A strict-correlation bound on the ground state of four electrons hopping on 12 sites of a body-centred cubic lattice

A finite lattice model has four spin-polarized electrons, at most one per site. With coordinates in units of 1/√3, the sites are A (1,0,0), B (1,2,0), C (2,1,1), D (0,3,1), E (2,3,1), F (1,0,2), G (1,2,2), H (1,4,2), J (3,4,2), K (2,3,3), L (4,3,3), M (1,2,4). The softened Coulomb pair energy 200/√(r² + 2) is rounded to w = 115, 110, 93, 84, 82, 74, 69, 68, 63, 60 at squared distances r² = 1, 4/3, 8/3, 11/3, 4, 16/3, 19/3, 20/3, 8, 9. An attraction −w to each of D and L (−160 on the site itself) gives the rounded site energies v = A −144, B −184, C −175, D −228, E −203, F −153, G −199, H −199, J −199, K −203, L −228, M −168. With n_i counting the particles on site i, the Hamiltonian is Ĥ = T + Σ v_i n_i + W, where W is the total repulsion and T hops with amplitude −t = −10 along the bonds AC, BC, BD, BE, CF, CG, DG, DH, EG, EH, EJ, GK, HK, JK, JL, KM. E₀ is its lowest eigenvalue.

Bounds are rounded outwards (lower ones down, upper ones up). Gaps come from the printed numbers.

The pair energies are
    B   C   D   E   F   G   H   J   K   L   M
A 110 115  84  84 110  93  68  63  69  60  68
B     115 115 115  93 110  93  82  84  69  74
C          93 110 115 115  84  84  93  82  84
D             110  84 115 115  84  93  68  84
E                  84 115 115 115 110  93  84
F                     110  74  68  84  69  93
G                         110  93 115  84 110
H                             110 115  84  93
J                                 115 115  82
K                                     110 115
L                                          84

Upper bounds. Without hopping, the best configuration (list of occupied sites) is ADJL, with repulsion 84 + 63 + 60 + 84 + 68 + 115 = 474 and site energy −799, so E₀ ≤ −325. A trial vector from diagonalizing 495 states gives E₀ ≤ −353.87, with ⟨n⟩ = A 0.59, B 0.07, C 0.25, D 0.94, E 0.09, F 0.10, G 0.05, H 0.18, J 0.28, K 0.36, L 0.98, M 0.11. Gaps are relative to the 28.87 that hopping gains.

Lower bounds. For any potential u, Ĥ = (T + Σ (v_i + u_i) n_i) + (W − Σ u_i n_i). The first part describes free fermions, and is at least the sum of its lowest filled levels, which are rounded down here. The second is classical, and is at least its minimum over the 495 configurations.
1. Take u = 0. The filled levels sum to −239.31 − 231.68 − 219.54 − 206.58 = −897.11. The classical minimum is 448, at ADLM. So E₀ ≥ −449.11 (gap 330%).
2. Take u = −v, which leaves bare hopping. The filled levels sum to −32.43 − 18.25 − 11.44 − 9.24 = −71.36. The classical minimum is 474 − 799 = −325, at ADJL. So E₀ ≥ −396.36 (gap 147%).
3. Take the mean field of the trial occupations, Σ_{j≠i} w_ij ⟨n_j⟩, rounded and shifted: u = (20, 133, 112, 18, 156, 93, 162, 124, 108, 115, 0, 91). The filled levels sum to −228.74 − 211.98 − 125.71 − 105.41 = −671.84. The classical minimum is 551 − 494 = 57, at BGJM. So E₀ ≥ −614.84 (gap 904%).
4. Maximize over u, which is Kohn–Sham theory with the strictly correlated functional, and round: u = (0, 51, 52, 57, 80, 14, 82, 60, 60, 70, 44, 29). The filled levels sum to −186.34 − 179.16 − 155.39 − 151.35 = −672.24. The classical minimum is 474 − 161 = 313, at ADJL (tied with 13 others). So E₀ ≥ −359.24 (gap 19%).

Before u is rounded, mixtures of the free ground states and of the classical minima share one density, A 0.46, B 0.12, C 0.26, D 0.89, E 0.11, F 0.17, G 0.07, H 0.21, J 0.24, K 0.36, L 0.97, M 0.13 (uncertified; rounding makes them total 3.99). The determinant of the filled levels is itself a trial state, with energy at most −351.8. The gap of 5.37 has two sources: the trial vector lies 1.33 above step 4's sum of levels and 4.04 above its classical minimum. Eight of the vector's likeliest configurations are
configuration | repulsion W | Σu | W − Σu above its minimum | probability
ADKL | 84 + 69 + 60 + 93 + 68 + 110 = 484 | 171 | 0 | 0.205
ADJL | 84 + 63 + 60 + 84 + 68 + 115 = 474 | 161 | 0 | 0.142
ADHL | 84 + 68 + 60 + 115 + 68 + 84 = 479 | 161 | 5 | 0.083
CDKL | 93 + 93 + 82 + 93 + 68 + 110 = 539 | 223 | 3 | 0.078
CDJL | 93 + 84 + 82 + 84 + 68 + 115 = 526 | 213 | 0 | 0.060
ADLM | 84 + 60 + 68 + 68 + 84 + 84 = 448 | 130 | 5 | 0.053
ADEL | 84 + 84 + 60 + 110 + 68 + 93 = 499 | 181 | 5 | 0.045
CDHL | 93 + 84 + 82 + 115 + 68 + 84 = 526 | 213 | 0 | 0.041

Changing the hopping, with u optimized anew and each gap relative to that hopping's gain:
t | E₀ ≥, with u = 0 | E₀ ≥, best u | E₀ ≤ | gap
2 | −418.0 | −326.632 | −326.376 | 19%
8 | −440.3 | −349.20 | −344.99 | 21%
10 | −449.2 | −359.24 | −353.87 | 19%
20 | −500.3 | −416.21 | −406.81 | 11%
80 | −902.4 | −817.19 | −799.53 | 3.7%
200 | −1754.4 | −1664.80 | −1646.13 | 1.4%